Six quantum particles joined as a network of 10 bonds: bounds from springs

Six distinguishable particles of mass 1, except that number 6 has mass 2, move in the two-dimensional continuum at zero total momentum. They are bonded along 12, 13, 16, 23, 24, 25, 36, 45, 46, 56, and H = Σpᵢ²/2mᵢ + Σ_bonds v(r), with ħ = 1. Bound the ground-state energy E for v = −1/r and v = r^(3/2).

Bounds are rounded outwards (lower ones down, upper ones up), and the constants in their formulas in the safe direction; error margins can move even an exact value by one in its last digit. Percentages come from the printed numbers.

If the kinetic energy is at least Σap², with each p conjugate to its bond, then E is at least the sum of the lowest levels e(a) of ap² + v. The naive split divides each particle's 1/2m equally among its bonds. Any springs kr²/2 on the bonds give a split that wastes nothing: if their ground state has ⟨r²⟩ = D on a bond, then a = kD²/2 and p = Σₗ⟨rₗ·r⟩pₗ/⟨r²⟩ (optimized Hall–Post). In the tables D, a and e are rounded down in turn, and sums count each bond of a row. For k = 1 the normal modes' z = ω² solve (z − 2)(z − 4)²(z² − 8z + 14) = 0, and are 2, 2.59, 4, 4, 5.41, so Σω = ΣD ≈ 9.35.
bonds | naive a | D | a
12, 23, 24, 25 | 1/6 + 1/8 = 7/24 | 0.982171 | 0.482329
13, 45 | 1/6 + 1/6 = 1/3 | 0.999999 | 0.499999
16, 36, 46, 56 | 1/6 + 1/16 = 11/48 | 0.855102 | 0.365599

For v = −1/r, scaling gives e(a) = −1/a. The best springs obey k ∝ 1/D^(3/2), solved by iteration (0.05 s) and rounded.
bond | naive e | e at k = 1 | tuned k | D | a | e
12 (×4) | −3.429 | −2.074 | 0.71 | 1.1311 | 0.4541 | −2.203
13 (×2) | −3.000 | −2.001 | 0.72 | 1.1268 | 0.4570 | −2.189
16 (×4) | −4.364 | −2.736 | 1 | 0.9019 | 0.4067 | −2.459
Summing over bonds gives E ≥ −37.172 (naive), −23.242 (k = 1) and −23.026 (tuned k). Parabolas α + 1.86 kr²/2 that touch v lie above it, so envelope theory gives Σα + Σω ≤ −17.268 + 8.443 × √1.86, and E ≤ −5.753. A Gaussian with variances sD has ⟨H⟩ ≤ 2.1107/s − 12.353/√s, so E ≤ −18.074 at s = 0.117. Write it as exp(−ρ²/4s). Any function of this hyperradius ρ sees at most −0.84428∇² − 36.045/ρ in 10 dimensions, the operator that reproduces those terms, so E ≤ −18.998. A sum of 50 Gaussians reaches −20.545 (8.7 s).
Thus −23.026 ≤ E ≤ −20.545. Relative to the best upper bound, the three splits fall short by 81%, 13% and 12%, and the envelope misses by 72%. Tuning the springs closes 8% of the gap left at k = 1.

For v = r^(3/2), scaling gives e(a) ≥ 1.88446 a^(3/7). The best springs obey k ∝ 1/D^(1/4), solved by iteration (0.06 s) and rounded.
bond | naive e | e at k = 1 | tuned k | D | a | e
12 (×4) | 1.111 | 1.378722 | 0.96 | 0.999169 | 0.479202 | 1.374884
13 (×2) | 1.176 | 1.400147 | 0.96 | 1.015346 | 0.494845 | 1.393943
16 (×4) | 1.002 | 1.224343 | 1 | 0.860817 | 0.370502 | 1.231353
Summing over bonds gives E ≥ 10.804 (naive), 13.212554 (k = 1) and 13.212834 (tuned k). Parabolas α + 1.66 kr²/2 that touch v lie above it, so envelope theory gives Σα + Σω ≤ 1.989 + 9.230 × √1.66, and E ≤ 13.882. A Gaussian with variances sD has ⟨H⟩ ≤ 2.30739/s + 14.8311 s^(3/4), so E ≤ 13.2267 at s = 0.407. Functions of its hyperradius see at most −0.922956∇² + 2.68641 ρ^(3/2) in 10 dimensions, so E ≤ 13.2225. A sum of 50 Gaussians reaches 13.2186 (16 s).
Thus 13.212834 ≤ E ≤ 13.2186. Relative to the best upper bound, the three splits fall short by 18%, 0.046% and 0.044%, and the envelope misses by 5.0%. Tuning the springs closes 5% of the gap left at k = 1.